Temple and Lehmann bounds for the Cornell potential for bottomonium in the p wave

In the continuum in three dimensions, H = −0.2∇² + V(r), in GeV and GeV⁻¹, for two quarks of mass 5, with V(r) = −0.25/r + 0.15r. Bound the lowest level E with ℓ = 1, using N-term polynomials in r times r² e^(−r) or in r² times r² e^(−0.25r²) as reduced radial functions. Errors are relative to the kinetic energy.

Bounds are rounded outwards (lower ones down, upper ones up), and Temple's parameter ρ is rounded down. Errors and the gap come from the printed numbers.

Temple's bound, E ≥ ⟨H⟩ − σ²/(ρ − ⟨H⟩) with σ² = ⟨H²⟩ − ⟨H⟩², follows from (H − E)(H − ρ) ≥ 0. It needs a ρ above ⟨H⟩ and no higher than the rest of this sector's spectrum. Interval arithmetic shows V + 0.4/r² ≥ 1.0839 + 0.011287848/sinh²(0.22r) − 1.0648 sech²(0.22r). That Pöschl–Teller potential, a constant plus 0.2[α²s(s − 1)/sinh²(αr) − α²b(b + 1) sech²(αr)] with α = 0.22, s = 1.69 and b = 10, adds 0.2[−α²(b − s − 2n)²] to that constant for n nodes. It therefore has its second level at 1.0839 + 0.2[−(0.22·6.31)²] ≈ 0.6985, so take ρ = 0.69. For reference, node counting gives 0.43112910 < E < 0.43112911, with a kinetic energy near 0.232. The tables give the N-term Ritz upper bound, that state's variance and Temple bound, and Lehmann's lower bound. Brackets give errors from the middle of the node count's interval.

For u = r² e^(−r), Hu/u = 0.55/r − 0.2 + 0.15r. ⟨1/r⟩ = 1/2 = 0.5 and ⟨r⟩ = 5/2 = 2.5, so ⟨H⟩ ≈ 0.450000. The square is 0.3025/r² − 0.22/r + 0.205 − 0.06r + 0.0225r², so ⟨H²⟩ ≈ 0.100833 − 0.110000 + 0.205000 − 0.150000 + 0.168750 ≈ 0.214583 and σ² ≈ 0.012083. Temple subtracts 0.012083/0.24000 ≈ 0.05035.
With u normalized and ru added, the matrices of 1, H and H² are S ≈ [[1, 2.5], [2.5, 7.5]], H ≈ [[0.45, 1.175], [1.175, 4.0125]] and G ≈ [[0.214583, 0.577708], [0.577708, 2.35083]]. From the unrounded entries, Ritz's equation is λ² − 1.21000λ + 0.340000 ≈ 0. Lehmann's bound, the best Temple bound in the span, is the root below ρ of det(G − ρH − λ(H − ρS)), here λ² − 1.89671λ + 0.605755 ≈ 0.
N | Ritz | its σ² | its Temple bound | Lehmann
1 | 0.450 (8.1%) | 0.0121 | 0.399 (14%) | 0.399 (14%)
2 | 0.444 (5.5%) | 0.0159 | 0.379 (22%) | 0.406 (11%)
3 | 0.4362 (2.2%) | 0.00479 | 0.417 (6.1%) | 0.4281 (1.3%)
4 | 0.43161 (0.21%) | 0.000612 | 0.4292 (0.83%) | 0.43017 (0.41%)
6 | 0.43129 (0.069%) | 0.000390 | 0.4297 (0.62%) | 0.43074 (0.17%)
8 | 0.4311324 (0.0014%) | 0.00001642 | 0.431068 (0.026%) | 0.431101 (0.012%)
At N = 8 (90 ms), the Ritz state's innermost 1% of probability carries 71% of σ², and its outermost 1% carries 12%. The node count's ρ = 0.709 would take Lehmann's bound to 0.431115 (0.0061%).

For u = r² e^(−0.25r²), Hu/u = −0.25/r + 0.5 + 0.15r − 0.05r². ⟨1/r⟩ = 2√2/(3√π) ≈ 0.531923, ⟨r⟩ = 8√2/(3√π) ≈ 2.12769 and ⟨r²⟩ = 5, so ⟨H⟩ ≈ 0.436173. The square is 0.0625/r² − 0.25/r + 0.175 + 0.175r − 0.0275r² − 0.015r³ + 0.0025r⁴, so ⟨H²⟩ ≈ 0.020833 − 0.132981 + 0.175000 + 0.372346 − 0.137500 − 0.191492 + 0.087500 ≈ 0.193706 and σ² ≈ 0.003459. Temple subtracts 0.003459/0.2538 ≈ 0.01363.
Adding r²u gives S ≈ [[1, 5], [5, 35]], H ≈ [[0.436173, 2.133], [2.133, 17.8778]] and G ≈ [[0.193706, 0.913569], [0.913569, 9.96947]]. From the unrounded entries, Ritz's equation is λ² − 1.18139λ + 0.324815 ≈ 0. Lehmann's is λ² − 1.38280λ + 0.405772 ≈ 0.
N | Ritz | its σ² | its Temple bound | Lehmann
1 | 0.4362 (2.2%) | 0.00346 | 0.4225 (3.7%) | 0.4225 (3.7%)
2 | 0.43544 (1.9%) | 0.00330 | 0.4224 (3.8%) | 0.4225 (3.7%)
3 | 0.43170 (0.25%) | 0.00108 | 0.4275 (1.6%) | 0.4282 (1.3%)
4 | 0.43162 (0.21%) | 0.000980 | 0.4278 (1.4%) | 0.4282 (1.3%)
6 | 0.43129 (0.069%) | 0.000528 | 0.4292 (0.83%) | 0.4295 (0.70%)
8 | 0.431205 (0.033%) | 0.000350 | 0.4298 (0.57%) | 0.4299 (0.53%)
At N = 8 (0.1 s), the Ritz state's innermost 1% of probability carries 72% of σ², and its outermost 1% carries 3%.

With ρ = 0.69, the tables give at best 0.431101 ≤ E ≤ 0.4311324, a gap of 0.014%.